Temple's inequality for the Ising model in a tilted field on an open chain of three sites

The bonds ⟨ij⟩ are 1–2, 2–3. With Pauli matrices, H = Σ J ZᵢZⱼ − Σ h Xᵢ − Σ b Zᵢ. Enclose the lowest eigenvalue E₀ for
  (a) J = −1; h = 2 on site 2 and 3 elsewhere; b = 1
  (b) J = −1; h = 4; b = 2
  (c) J = −1; h = 3; b = 2

Bounds on energies and overlaps are rounded outwards (lower ones down, upper ones up). Percentages come from the rounded numbers as printed.

(a) No off-diagonal element is positive, so by Perron–Frobenius some ground state is nonnegative and has every symmetry. Up to the site permutation (1 3), the amplitudes (with their weights) are ψ₁ on ↑↑↑ (1), ψ₂ on ↓↑↑ (2), ψ₃ on ↑↓↑ (1), ψ₄ on ↓↓↑ (2), ψ₅ on ↓↑↓ (1), ψ₆ on ↓↓↓ (1). The weight w counts the configurations that share an amplitude. H is symmetric for the squared norm Σ wψ², and ⟨H⟩ = Σ wψ(Hψ)/Σ wψ². On the amplitudes, H acts as
  (Hψ)₁ = −5ψ₁ − 6ψ₂ − 2ψ₃
  (Hψ)₂ = −3ψ₁ − ψ₂ − 2ψ₄ − 3ψ₅
  (Hψ)₃ = −2ψ₁ + ψ₃ − 6ψ₄
  (Hψ)₄ = −2ψ₂ − 3ψ₃ + ψ₄ − 3ψ₆
  (Hψ)₅ = −6ψ₂ + 3ψ₅ − 2ψ₆
  (Hψ)₆ = −6ψ₄ − 2ψ₅ + ψ₆

Delete row and column 2. What is left maps (4, 3, 2, 1, 2) to (−26, −17, −13, −1, −12), so none of its levels is below the smallest entry-by-entry ratio of the second vector to the first (Barta). By interlacing, the second level of these equations is at least β = −13/2. Then ⟨(H − E₀)(H − β)⟩ ≥ 0 gives E₀ ≥ ⟨H⟩ − σ²/(β − ⟨H⟩), for a state of variance σ² with ⟨H⟩ < β (Temple), while E₀ ≤ ⟨H⟩.

ψ = (3, 2, 1, 1, 1, 1) has Hψ = (−29, −16, −11, −9, −11, −7), and
  ⟨ψ|ψ⟩ = 9 + 8 + 1 + 2 + 1 + 1 = 22
  ⟨ψ|Hψ⟩ = −87 − 64 − 11 − 18 − 11 − 7 = −198
  ⟨Hψ|Hψ⟩ = 841 + 512 + 121 + 162 + 121 + 49 = 1806
So ⟨H⟩ = −198/22 = −9 and σ² = 1806/22 − (198/22)² ≈ 1.0909. In terms of the three sums, Temple's bound is (β⟨ψ|Hψ⟩ − ⟨Hψ|Hψ⟩)/(β⟨ψ|ψ⟩ − ⟨ψ|Hψ⟩), so E₀ ≥ [−(13/2)·(−198) − 1806]/[−(13/2)·22 + 198] = −519/55 ≥ −9.4364.

ψ = (16, 9, 6, 5, 5, 4) has Hψ = (−146, −82, −56, −43, −47, −36), and
  ⟨ψ|ψ⟩ = 256 + 162 + 36 + 50 + 25 + 16 = 545
  ⟨ψ|Hψ⟩ = −2336 − 1476 − 336 − 430 − 235 − 144 = −4957
  ⟨Hψ|Hψ⟩ = 21316 + 13448 + 3136 + 3698 + 2209 + 1296 = 45103
So ⟨H⟩ = −4957/545 ≤ −9.0954 and σ² = 45103/545 − (4957/545)² ≈ 0.0313. Then E₀ ≥ [−(13/2)·(−4957) − 45103]/[−(13/2)·545 + 4957] ≥ −9.1075. This state's squared overlap with the ground state is at least (β − ⟨H⟩)/(β − E₀) (Eckart), and so by the lower bound at least 0.995.

Hence −9.1075 ≤ E₀ ≤ −9.0954, a gap of 0.30% of the trial energy's depth below the best unsymmetrized configuration (at −5). Numerically (uncertified) E₀ ≈ −9.0987, so the lower bound has 73% of the slack.

(b) Now
  (Hψ)₁ = −8ψ₁ − 8ψ₂ − 4ψ₃
  (Hψ)₂ = −4ψ₁ − 2ψ₂ − 4ψ₄ − 4ψ₅
  (Hψ)₃ = −4ψ₁ − 8ψ₄
  (Hψ)₄ = −4ψ₂ − 4ψ₃ + 2ψ₄ − 4ψ₆
  (Hψ)₅ = −8ψ₂ + 4ψ₅ − 4ψ₆
  (Hψ)₆ = −8ψ₄ − 4ψ₅ + 4ψ₆

Delete row and column 1. What is left maps (1, 1, 1, 1, 1) to (−10, −8, −10, −8, −8), so β = −10.

ψ = (4, 2, 2, 1, 1, 1) has Hψ = (−56, −28, −24, −18, −16, −8), and
  ⟨ψ|ψ⟩ = 16 + 8 + 4 + 2 + 1 + 1 = 32
  ⟨ψ|Hψ⟩ = −224 − 112 − 48 − 36 − 16 − 8 = −444
  ⟨Hψ|Hψ⟩ = 3136 + 1568 + 576 + 648 + 256 + 64 = 6248
So ⟨H⟩ = −444/32 = −111/8 = −13.875 and σ² = 6248/32 − (444/32)² ≈ 2.7344. Then E₀ ≥ [−10·(−444) − 6248]/[−10·32 + 444] = −452/31 ≥ −14.5807.

ψ = (11, 6, 5, 3, 3, 2) has Hψ = (−156, −80, −68, −46, −44, −28), and
  ⟨ψ|ψ⟩ = 121 + 72 + 25 + 18 + 9 + 4 = 249
  ⟨ψ|Hψ⟩ = −1716 − 960 − 340 − 276 − 132 − 56 = −3480
  ⟨Hψ|Hψ⟩ = 24336 + 12800 + 4624 + 4232 + 1936 + 784 = 48712
So ⟨H⟩ = −3480/249 = −1160/83 ≤ −13.9759 and σ² = 48712/249 − (3480/249)² ≈ 0.3046. Then E₀ ≥ [−10·(−3480) − 48712]/[−10·249 + 3480] = −6956/495 ≥ −14.0526. This state's squared overlap with the ground state is at least 0.981.

Hence −14.0526 ≤ E₀ ≤ −13.9759, a gap of 1.3% of the trial energy's depth below the best unsymmetrized configuration (at −8). Numerically E₀ ≈ −13.9910, so the lower bound has 80% of the slack.

(c) Now
  (Hψ)₁ = −8ψ₁ − 6ψ₂ − 3ψ₃
  (Hψ)₂ = −3ψ₁ − 2ψ₂ − 3ψ₄ − 3ψ₅
  (Hψ)₃ = −3ψ₁ − 6ψ₄
  (Hψ)₄ = −3ψ₂ − 3ψ₃ + 2ψ₄ − 3ψ₆
  (Hψ)₅ = −6ψ₂ + 4ψ₅ − 3ψ₆
  (Hψ)₆ = −6ψ₄ − 3ψ₅ + 4ψ₆

Delete row and column 1. What is left maps (4, 4, 4, 3, 3) to (−29, −24, −25, −21, −21), so β = −29/4.

ψ = (4, 2, 1, 1, 1, 0) has Hψ = (−47, −22, −18, −7, −8, −9), and
  ⟨ψ|ψ⟩ = 16 + 8 + 1 + 2 + 1 = 28
  ⟨ψ|Hψ⟩ = −188 − 88 − 18 − 14 − 8 = −316
  ⟨Hψ|Hψ⟩ = 2209 + 968 + 324 + 98 + 64 + 81 = 3744
So ⟨H⟩ = −316/28 = −79/7 ≤ −11.2857 and σ² = 3744/28 − (316/28)² ≈ 6.3469. Then E₀ ≥ [−(29/4)·(−316) − 3744]/[−(29/4)·28 + 316] = −1453/113 ≥ −12.8585.

ψ = (16, 7, 6, 3, 3, 2) has Hψ = (−188, −80, −66, −39, −36, −19), and
  ⟨ψ|ψ⟩ = 256 + 98 + 36 + 18 + 9 + 4 = 421
  ⟨ψ|Hψ⟩ = −3008 − 1120 − 396 − 234 − 108 − 38 = −4904
  ⟨Hψ|Hψ⟩ = 35344 + 12800 + 4356 + 3042 + 1296 + 361 = 57199
So ⟨H⟩ = −4904/421 ≤ −11.6484 and σ² = 57199/421 − (4904/421)² ≈ 0.1781. Then E₀ ≥ [−(29/4)·(−4904) − 57199]/[−(29/4)·421 + 4904] = −9620/823 ≥ −11.6890. This state's squared overlap with the ground state is at least 0.990.

Hence −11.6890 ≤ E₀ ≤ −11.6484, a gap of 1.1% of the trial energy's depth below the best unsymmetrized configuration (at −8). Numerically E₀ ≈ −11.6571, so the lower bound has 79% of the slack.